Free energy of the hard-core lattice gas on the king's-move lattice

The infinite king's-move lattice has a site at each integer (x,y). Bonds join sites that differ by (1,0), (0,1), (1,−1) or (1,1). Each site holds n = 0 or 1 particles. The Boltzmann weight has a factor (1 − nᵢnⱼ) for each bond and 6^nᵢ for each site. Bound κ = lim Z^(1/N), where Z sums these weights on a rectangle of N sites with free boundaries. The free energy per site is −kT ln κ.

Bounds are rounded outwards (lower ones down, upper ones up), and the gaps between them come from the printed numbers.

Let λₙ and μₙ be the growth factors of Z per row on an open strip and on a cylinder, with rows of n sites. Building Z column by column instead uses a matrix S that is symmetric, because the weights are mirror symmetric. Rayleigh's principle for S, with half of a strip as trial vector, gives κ^(n−m) ≥ λₙ/λₘ for odd m < n, and tr Sⁿ gives κⁿ ≤ μₙ for even n (Calkin–Wilf).

Each growth factor is the top eigenvalue of a transfer matrix T. Rows equivalent under spatial symmetry form one class, as do those joined by a slash, which continue alike. Entry (i, j) sums the weights of all rows of class j that can follow one of class i. Rows that are forbidden, or that nothing can follow, are left out.

Strip of 1, on 0, 1: T = [1 6; 1 0], so λ₁ = 3.
Strip of 2, on 00, 01: T = [1 12; 1 0], so λ₂ = 4. Closing it changes nothing, so μ₂ = λ₂.
Strip of 3, on 000, 001, 010/101: T = [1 12 42; 1 6 0; 1 0 0] has the characteristic factor x³ − 7x² − 48x + 252, so λ₃ ≈ 9.2435.
Cylinder of 3, on 000, 001: T = [1 18; 1 0], so μ₃ = (1 + √73)/2 ≈ 4.7720.
Strip of 4, on 0000, 0001, 0010, 0101/1001: T = [1 12 12 108; 1 6 6 0; 1 6 0 0; 1 0 0 0] maps (295, 77, 54, 21) to (4135, 1081, 757, 295), so 4135/295 ≤ λ₄ ≤ 295/21. Numerically, λ₄ ≈ 14.030.
Cylinder of 4, on 0000, 0001, 0101: T = [1 24 72; 1 6 0; 1 0 0] has the characteristic factor x³ − 7x² − 90x + 432, so μ₄ ≈ 11.553.
Strip of 5, on 00000, 00001, 00010, 00100, 00101, 01001/01010/10101, 10001: T = [1 12 12 6 72 324 36; 1 6 6 6 36 0 0; 1 6 6 0 0 0 0; 1 12 0 0 0 0 36; 1 6 0 0 0 0 0; 1 0 0 0 0 0 0; 1 0 0 6 0 0 0] maps (231, 68, 28, 62, 22, 8, 21) to (6687, 1971, 807, 1803, 639, 231, 603), so 603/21 ≤ λ₅ ≤ 1803/62. Numerically, λ₅ ≈ 28.958.
Strip of 6, on 000000, 000001, 000010, 000100, 000101, 001001/001010, 010001, 010010/010101/100101, 100001: T = [1 12 12 12 72 144 72 900 36; 1 6 6 12 36 72 0 0 0; 1 6 6 6 36 0 0 0 0; 1 12 6 0 0 0 36 0 36; 1 6 6 0 0 0 0 0 0; 1 6 0 0 0 0 0 0 0; 1 0 0 6 0 0 0 0 0; 1 0 0 0 0 0 0 0 0; 1 0 0 12 0 0 0 0 0] maps (235, 63, 38, 47, 18, 13, 11, 5, 17) to (11083, 2989, 1771, 2227, 841, 613, 517, 235, 799), so 1771/38 ≤ λ₆ ≤ 2989/63. Numerically, λ₆ ≈ 47.132.
Cylinder of 6, on 000000, 000001, 000101, 001001/010101: T = [1 36 216 540; 1 18 36 0; 1 6 0 0; 1 0 0 0] maps (35, 6, 2, 1) to (1223, 215, 71, 35), so 1223/35 ≤ μ₆ ≤ 215/6. Numerically, μ₆ ≈ 35.375.
Cylinder of 8, on 00000000, 00000001, 00000101, 00001001, 00010001, 00010101, 00100101/01010101: T = [1 48 288 288 144 1728 4320; 1 30 108 72 36 216 0; 1 18 36 0 0 0 0; 1 12 0 0 0 0 0; 1 12 0 0 36 0 0; 1 6 0 0 0 0 0; 1 0 0 0 0 0 0] maps (218, 39, 12, 6, 9, 4, 2) to (24122, 4304, 1352, 686, 1010, 452, 218), so 218/2 ≤ μ₈ ≤ 686/6. Numerically, μ₈ ≈ 111.35.

Each eigenvalue lies between a Rayleigh quotient and the largest ratio (Tv)ᵢ/vᵢ of a positive vector (Collatz–Wielandt), and what follows uses those enclosures unrounded, or the exact values. The table skips some odd n, takes the best m, and gives the least gap so far in ln κ over the estimated entropy, Δ ≈ 0.25 per site.
n | m | κ ≥ | κ ≤ | gap/Δ | time
2 | 1 | 1.3333 | 2.0000 | 162% | <0.01 s
3 | 1 | 1.7553 | – | 52% | <0.01 s
4 | 1 | 1.6722 | 1.8437 | 20% | <0.01 s
5 | 3 | 1.7699 | – | 16% | <0.01 s
6 | 1 | 1.7347 | 1.8119 | 9.4% | <0.01 s
8 | 3 | 1.7583 | 1.8024 | 7.3% | <0.01 s
10 | 5 | 1.7729 | 1.7990 | 5.8% | 0.01 s
12 | 7 | 1.7820 | 1.7976 | 3.5% | 0.03 s
14 | 9 | 1.7876 | 1.7970 | 2.1% | 0.2 s
15 | 13 | 1.7939 | – | 0.69% | 0.1 s
16 | 11 | 1.79115 | 1.79670 | 0.62% | 1 s

Parity matters here: λ₃/λ₂ = 2.311 exceeds κ and μ₃^(1/3) = 1.684 is below κ. The trial vector may also weight the states 0, 1 along each side of the strip: (4, 1) lifts √(λ₃/λ₁) from 1.7553 to 1.7898, and (4, 1) lifts √(λ₅/λ₃) from 1.76998 to 1.79604.

Altogether 1.79604 ≤ κ ≤ 1.79670, so 0.58558 ≤ ln κ ≤ 0.58596. With all weights raised to the powers 1 ∓ 0.1, μ₁₆ gives κ ≤ 1.73860 and κ ≤ 1.85809. As ln κ is convex in that power, chords to κ ≥ 1.79604 bound its slope, the mean log weight per site: 0.325 ≤ ⟨ln w⟩ ≤ 0.340. So the entropy has 0.245 ≤ ln κ − ⟨ln w⟩ ≤ 0.261.